A random-field ferromagnet on the checkerboard lattice, repeating every 18 sites

The infinite checkerboard lattice consists of the integer points (x, y) with x + y odd, with metric R² = x² + y². Only symmetries that also keep the grid of points with x and y both even count. Spins σ = ±1 have H = −Σ J σσ′ − Σ η σ, with bonds on the pairs at R² = 2 and those at 4 with a grid point at their midpoint. The couplings have periods (6,0) and (0,6). A cell's sites are a (1,0), b (3,0), c (5,0), d (0,1), e (2,1), f (4,1), g (1,2), h (3,2), i (5,2), j (0,3), k (2,3), l (4,3), m (1,4), n (3,4), o (5,4), p (0,5), q (2,5), r (4,5). Two letters name a bond, which may cross into the next cell. Unless listed, J = 1 and η = 0.

Sample 1: η = −1 on e; η = 3 on h; η = −4 on c, p; η = 4 on o; η = −5 on i; η = 6 on m.
Sample 2: η = −1 on o; η = 2 on p; η = −4 on q; η = 4 on d, l; η = −5 on f, i, k; η = −6 on n; η = 6 on m, r.
Sample 3: η = −1 on c; η = 1 on m; η = −3 on k; η = 3 on b, h; η = −4 on d; η = 4 on e; η = 5 on f, j; η = 6 on i.
Sample 4: η = −1 on h; η = 1 on b, k; η = 2 on d, e; η = −3 on f, g, p; η = 3 on n; η = 4 on j, q; η = −5 on m, o; η = 5 on a, l; η = −6 on i.

Bound each sample's ground-state energy per cell, E₀, over all configurations of the infinite lattice.

Per cell, E = −S + 2W, where S is the sum of the strengths |J| and |η|, and W is that sum over the broken (positive) terms. A path of bonds between opposite fields, written [a…b], must break a bond or an end's field. If such paths are weighted so that those through each term add to at most its strength, their total weight is at most W. Those tried here repeat no letter and have at most 6 terms.

Sample 1 has S = 81. Its shortest candidates have 3 terms ([eh], [hi], [mp], [op]), and the best weights give W ≥ 4. Breaking eh, hi, mp, op in every cell would pay for these, but gives [cfh] no break. Allowing up to 4, 5 terms (22, 116 candidates) gives 10, 13.
The certificate puts weight 1 on [hi], [mp], [op], [ekm], [hfi], [hgi], [mjp], [cflo], [crnm], [caqm], [cbro], [ilno], [ijom]. So E₀ ≥ −81 + 2·13 = −55.
Setting σ = +1 only on m breaks jm, km, mn, mo, mp, mq, h, o (a single letter is a field), so W = 13 and E₀ = −55. The shortest paths proved 31% of W.

Sample 2 has S = 102. Its shortest candidates have 3 terms ([di], [fl], [fr], [il], [km], [ln], [lo], [mn], [mo], [mq], [nr], [op], [or]), and the best weights give W ≥ 10. Breaking di, fl, fr, il, km, ln, mn, mq, nr, o in every cell would pay for these, but gives [daq] no break. Allowing up to 4, 5 terms (66, 294 candidates) gives 17, 21.
The certificate puts weight 1 on [di], [fl], [fr], [il], [km], [ln], [mq], [mn], [mo], [nr], [dgi], [dcf], [khl], [nor], [daeq], [fbap], [ijpm], [kgjm], [kebr], [pcaq], [qbcr]. So E₀ ≥ −102 + 2·21 = −60.
Setting σ = +1 only on d, j, l, m, o, p, r breaks ad, ap, br, cd, cp, cr, dg, di, fl, fr, gj, hl, ij, il, km, ln, mn, mq, no, nr, o, so W = 21 and E₀ = −60. The shortest paths proved 48% of W. A ground state can break terms with spare strength only at zero density, and here these are dj, dp, eg, eh, fh, fi, gh, hi, jo, kn, kq, lo, lr, nq, op, f, i, k, n, r.

Sample 3 has S = 89. Its shortest candidates have 3 terms ([bc], [cf], [di], [dj], [ek], [hk], [km]), and the best weights give W ≥ 6. Breaking di, dj, ek, hk, km, c in every cell would pay for these, but gives [bqk] no break. Allowing up to 4 terms (49 candidates) gives 8.
The certificate puts weight 1 on [bc], [di], [dj], [ek], [hk], [km], [dcf], [dpj]. So E₀ ≥ −89 + 2·8 = −73.
Setting σ = +1 on the whole cell breaks c, d, k, so W = 8 and E₀ = −73. The shortest paths proved 75% of W.

Sample 4 has S = 107. Its shortest candidates have 3 terms ([ap], [bf], [dg], [di], [dp], [eg], [eh], [fl], [gj], [gk], [hk], [hl], [ij], [il], [jm], [jo], [jp], [km], [lo], [mn], [mq], [no]), and the best weights give W ≥ 17. Breaking ap, bf, eg, fl, il, lo, mn, mq, no, d, h, j, k in every cell would pay for these, but gives [adg] no break. Allowing up to 4 terms (134 candidates) gives 25.
The certificate puts weight 1 on [di], [eg], [il], [ij], [jm], [jo], [jp], [km], [lo], [mq], [mn], [adp], [apo], [acf], [bcp], [dgi], [ehi], [fbq], [frl], [gkn], [ghl], [hkq], [ifl], [nro], [onq]. So E₀ ≥ −107 + 2·25 = −57.
Setting σ = −1 only on i, m, o, p breaks ap, cp, di, dp, fi, gi, hi, ij, il, jm, jo, jp, km, lo, mn, mq, no, or, f, g, h, so W = 25 and E₀ = −57. The shortest paths proved 68% of W. Strength is spare on ab, ae, aq, be, br, cd, cr, dj, ek, eq, fh, gj, ln, mo, mp, a, m.

All this took 0.2 s, with the cell's paths already listed.